Confining the equilibrium size of ²Σg⁺ in three electrons on charges 3/2, 3/4 and 3/2 (line)

Three electrons move in the continuum around fixed point charges: X(1), X(2) and X(3) lie on a line in that order, with spacing R. In atomic units Ĥ = h₁ + h₂ + h₃ + 1/r₁₂ + 1/r₁₃ + 1/r₂₃ + C/R, with h = −∇²/2 − (3/2)/r_X(1) − (3/4)/r_X(2) − (3/2)/r_X(3). Here C/R is the centres' exact repulsion, so C is 2·(9/8)/1 + (9/4)/2 = 3.375. The point group is D∞h, of whose rotations about the z axis only multiples of 45° are used to sort the states. E(R) is the lowest level in ²Σg⁺ (totally symmetric). Where is its minimum, with the shape held fixed?

Bounds are rounded outwards (lower ones down, upper ones up), and each chord's constant term comes from its rounded slope. Gaps and the percentage come from the printed numbers, and the gaps are rounded up.

At each size, h is replaced by certified lower bounds on its levels, and 1/r₁₂ by the smaller (Q r₁₂ Q)⁻¹ on a set Q of orbital pairs. That is Bazley's lower bound on E, and it also gives a ρ below the next level. A normalized ψ of K correlated Gaussians gives the upper bound λ, with residual r = (Ĥ − λ)ψ. For a shift c that makes Ĥ + c positive, (Ĥ − E)(Ĥ − ρ)/(Ĥ + c) ≥ 0. This weighted form of Temple's inequality puts E within the gap μ(ρ + c)/(ρ − λ) of λ, for a certified μ ≥ ⟨r|(Ĥ + c)⁻¹|r⟩, rounded up far enough to cover the rounding of λ. An uncertified scan with a small basis locates the well and guides the choice of sizes. At R = 2.63, where ρ = −2.426 and c = 9.917:

K | λ | weighted gap
16 | −2.647 | 0.0240·7.491/0.221 ≤ 0.814
32 | −2.657 | 0.00688·7.491/0.231 ≤ 0.224
64 | −2.6606 | 0.00185·7.491/0.2346 ≤ 0.0591
128 | −2.6613 | 0.000344·7.491/0.2353 ≤ 0.0110
256 | −2.66145 | 5.85×10⁻⁵·7.491/0.23545 ≤ 0.00187

The well's lowest upper bound is U = −2.66145, at R = 2.63. Other sizes, each with its own c, can do with fewer Gaussians where they lie well above that:

R | Bazley | ρ | K | λ | weighted gap | best lower bound L | seconds
0.5 | −0.8144 | −0.738 | 16 | −0.743 | 0.00883·13.012/0.005 ≤ 22.980 | −0.8144 | 17
1.2 | −2.3440 | −2.114 | 128 | −2.2900 | 0.000727·7.474/0.1760 ≤ 0.0309 | −2.3209 | 69
1.8 | −2.6546 | −2.209 | 256 | −2.60805 | 0.000101·7.416/0.39905 ≤ 0.00188 | −2.60993 | 180
2.12 | −2.6871 | −2.308 | 256 | −2.64815 | 7.55×10⁻⁵·7.601/0.34015 ≤ 0.00169 | −2.64984 | 210
2.3 | −2.6973 | −2.368 | 256 | −2.65717 | 6.86×10⁻⁵·7.365/0.28917 ≤ 0.00175 | −2.65892 | 200
2.63 | −2.7004 | −2.426 | 256 | −2.66145 | 5.85×10⁻⁵·7.491/0.23545 ≤ 0.00187 | −2.66332 | 180
2.95 | −2.7016 | −2.475 | 256 | −2.65827 | 5.28×10⁻⁵·7.581/0.18327 ≤ 0.00219 | −2.66046 | 200
3.1 | −2.6950 | −2.489 | 256 | −2.65569 | 5.02×10⁻⁵·7.623/0.16669 ≤ 0.00230 | −2.65799 | 220
3.35 | −2.6914 | −2.511 | 256 | −2.65074 | 4.61×10⁻⁵·7.682/0.13974 ≤ 0.00254 | −2.65328 | 210
3.8 | −2.6835 | −2.532 | 256 | −2.64152 | 3.81×10⁻⁵·7.78/0.10952 ≤ 0.00271 | −2.64423 | 200
4.5 | −2.6785 | −2.552 | 256 | −2.62935 | 2.89×10⁻⁵·7.898/0.07735 ≤ 0.00296 | −2.63231 | 190
5.5 | −2.6637 | −2.554 | 256 | −2.61804 | 1.82×10⁻⁵·8.033/0.06404 ≤ 0.00229 | −2.62033 | 190
7 | −2.6586 | −2.555 | 256 | −2.60970 | 9.66×10⁻⁶·8.163/0.05470 ≤ 0.00145 | −2.61115 | 180
9 | −2.6545 | −2.548 | 128 | −2.60463 | 3.91×10⁻⁵·8.277/0.05663 ≤ 0.00572 | −2.61035 | 58
11.5 | −2.6508 | −2.545 | 128 | −2.60130 | 2.41×10⁻⁵·8.362/0.05630 ≤ 0.00358 | −2.60488 | 56

Scaling lengths by R turns R²Ĥ into a kinetic energy plus R times a fixed potential, so R²E is concave and lies above its chords. Between sizes a and b, R²(E − U) is therefore at least its own chord less |U|(R − a)(b − R). Give each size with L > U the reach w = R√((L − U)/|U|), rounded down. By Cauchy–Schwarz, E stays above U between two sizes whose reaches add up to more than the step between them:

R | L − U | w | w + next w, against the step
0.5 | 1.84705 | 0.416 | 0.845 > 0.7
1.2 | 0.34055 | 0.429 | 0.679 > 0.6
1.8 | 0.05152 | 0.25 | 0.39 > 0.32
2.12 | 0.01161 | 0.14 | 0.2109 > 0.18
2.3 | 0.00253 | 0.0709 | —
2.63 | −0.00187 | no reach | —
2.95 | 0.00099 | 0.0568 | 0.1678 > 0.15
3.1 | 0.00346 | 0.111 | 0.296 > 0.25
3.35 | 0.00817 | 0.185 | 0.49 > 0.45
3.8 | 0.01722 | 0.305 | 0.775 > 0.7
4.5 | 0.02914 | 0.47 | 1.153 > 1
5.5 | 0.04112 | 0.683 | 1.645 > 1.5
7 | 0.05030 | 0.962 | 2.202 > 2
9 | 0.05110 | 1.24 | 2.91 > 2.5
11.5 | 0.05657 | 1.67 | —

For small R, uniting the centres and dropping the electrons' repulsion (1s² 2s, charge 15/4) gives E ≥ −15.8203125 + 3.375/R, which is at least 1.05 up to R = 0.2. Its reach there is 0.236, and 0.652 > 0.3 joins it to R = 0.5. Over R ≤ 11.5, then, E is lowest between R = 2.3 and 2.95 (±12%), which proves a local minimum. The chords there, rounded down to R²E ≥ 16.29594 − 13.20071R and 20.45881 − 14.78355R, keep E above −2.6734 and −2.6707, so that minimum is in [−2.6734, −2.66145]. Reaching R = 11.5 from there costs at least 0.05657. Bazley's bounds alone first exceed U at R = 1.8 and 7, going outwards.